A one-dimensional complex A₄B with contact forces

The real line holds four bosons A of mass 2 and charge −1 and one particle B of mass 3 and charge 4. H = Σpᵢ²/2mᵢ + Σgᵢⱼδ(xᵢ − xⱼ) over ten pairs (ħ = 1), with the charges' products g(AA) = 1 and g(AB) = −4. Is A₄B stable, and where is the bottom E of its spectrum?

Decimal bounds, including those on the margin of stability, are rounded outwards (lower ones down, upper ones up). Percentages come from the printed bounds.

A pair of reduced mass μ has the cusp exp(−κ|x|), with κ = −μg: κ(AA) = −1 × 1 = −1 and κ(AB) = 4 × 6/5 = 24/5. So AB is bound at −½ × 24/5 × 4 = −48/5.

Hall–Post: the internal kinetic energy is the sum of the pairs' relative ones with weights (mᵢ + mⱼ)/11, and each weight divides that pair's energy. Dropping the AA repulsion leaves E ≥ −4 × (48/5)/(5/11) = −2112/25 = −84.4800.

Barta: E is at least the least Hψ/ψ of any positive ψ. The product ψ of the ten cusps cancels every δ, and decays in each gap at the rate a = Σκ of the pairs spanning it. With vᵢ = −∂ᵢ ln ψ/mᵢ, the three orderings up to reflection have
ordering | a | v | Hψ/ψ = −Σ½mv² | probability
AAAAB | 9/5, 28/5, 57/5, 96/5 | −9/10, −19/10, −29/10, −39/10, 32/5 | −81/100 − 361/100 − 841/100 − 1521/100 − 1536/25 = −2237/25 | 21/473
AAABA | 9/5, 28/5, 57/5, 9/5 | −9/10, −19/10, −29/10, 16/5, 9/10 | −81/100 − 361/100 − 841/100 − 384/25 − 81/100 = −29 | 224/473
AABAA | 9/5, 28/5, 28/5, 9/5 | −9/10, −19/10, 0, 19/10, 9/10 | −81/100 − 361/100 − 361/100 − 81/100 = −221/25 | 228/473
The least value, in AAAAB, proves E ≥ −2237/25 = −89.4800. The probabilities go as 1/Πa, halved for AABAA with no separate mirror image, and averaging gives E ≤ −4723/215 ≤ −21.9674.

The v need not be a gradient. Squaring ∂ᵢ + mᵢvᵢ proves E ≥ −max Σ½mv² whenever the separation speeds of two neighbours, before and after their exchange, add up to at least −2g: −2 for AA and 8 for AB. The optimum rounds to this, with v reversed and negated in mirror images.
ordering | v | Σ½mv²
AAAAB | 0, −0.78, −1.78, −2.78, 3.56 | 30.5156
AAABA | −1.02, −2.02, −3.02, 1.76, 3.42 | 30.584
AABAA | −2.22, −3.22, 0, 3.22, 2.22 | 30.5936
In AAABA, for instance, AA has 2 × (−1) = −2, AB has 4.78 + 3.22 = 8 with AABAA and BA has 1.66 + 6.34 = 8 with AAAAB. Hence E ≥ −30.5936.

For an upper bound, let the rate in a gap depend freely on the two groups that it separates: a = 3.7 for A–A₃B, 15.1 for B–A₄, 7.9 for A₂–A₂B and 11.8 for AB–A₃.
ordering | probability, rounded to sum to 1 | v | Σ½mv² | contacts Σga
AAAAB | 0.1230 | −1.85, −2.1, −1.95, −1.65, 151/30 | 52.36 | 3.7 + 7.9 + 11.8 − 60.4 = −37
AAABA | 0.5020 | −1.85, −2.1, −1.95, 2.7, 1.85 | 25.99 | 3.7 + 7.9 − 47.2 − 14.8 = −50.4
AABAA | 0.3750 | −1.85, −2.1, 0, 2.1, 1.85 | 15.67 | 3.7 − 31.6 − 31.6 + 3.7 = −55.8
The unrounded entries give E ≤ −25.4124, and sums of 3, 8 and 24 such functions, with identical particles told apart and then symmetrized, give −26.5001, −26.7478 and −26.8664 (15 s).

Against E ≤ −26.8664, relative gaps are 214% for Hall–Post, 233% for Barta and 14% for the unrounded v, whose bound is −30.5666 (10 ms). Dropping the AA repulsion lowers that to −42.392. Uncertified, the optimum's multipliers (and the trial state) give probability 0.455 (0.494) to AAABA, 0.254 (0.331) to AABAA and 0.291 (0.175) to AAAAB, while ⟨δ⟩ is 1.32 (1.82) for AA and 4.31 (4.04) for AB.

The same bound on the fragments gives thresholds of at least −24.8500 for A + A₃B, at least −17.9132 for A₂ + A₂B, −48/5 for AB + A₃ and 0 for B + A₄. So A₄B is stable, by at least 2.0164, or about 7.5% of |E|.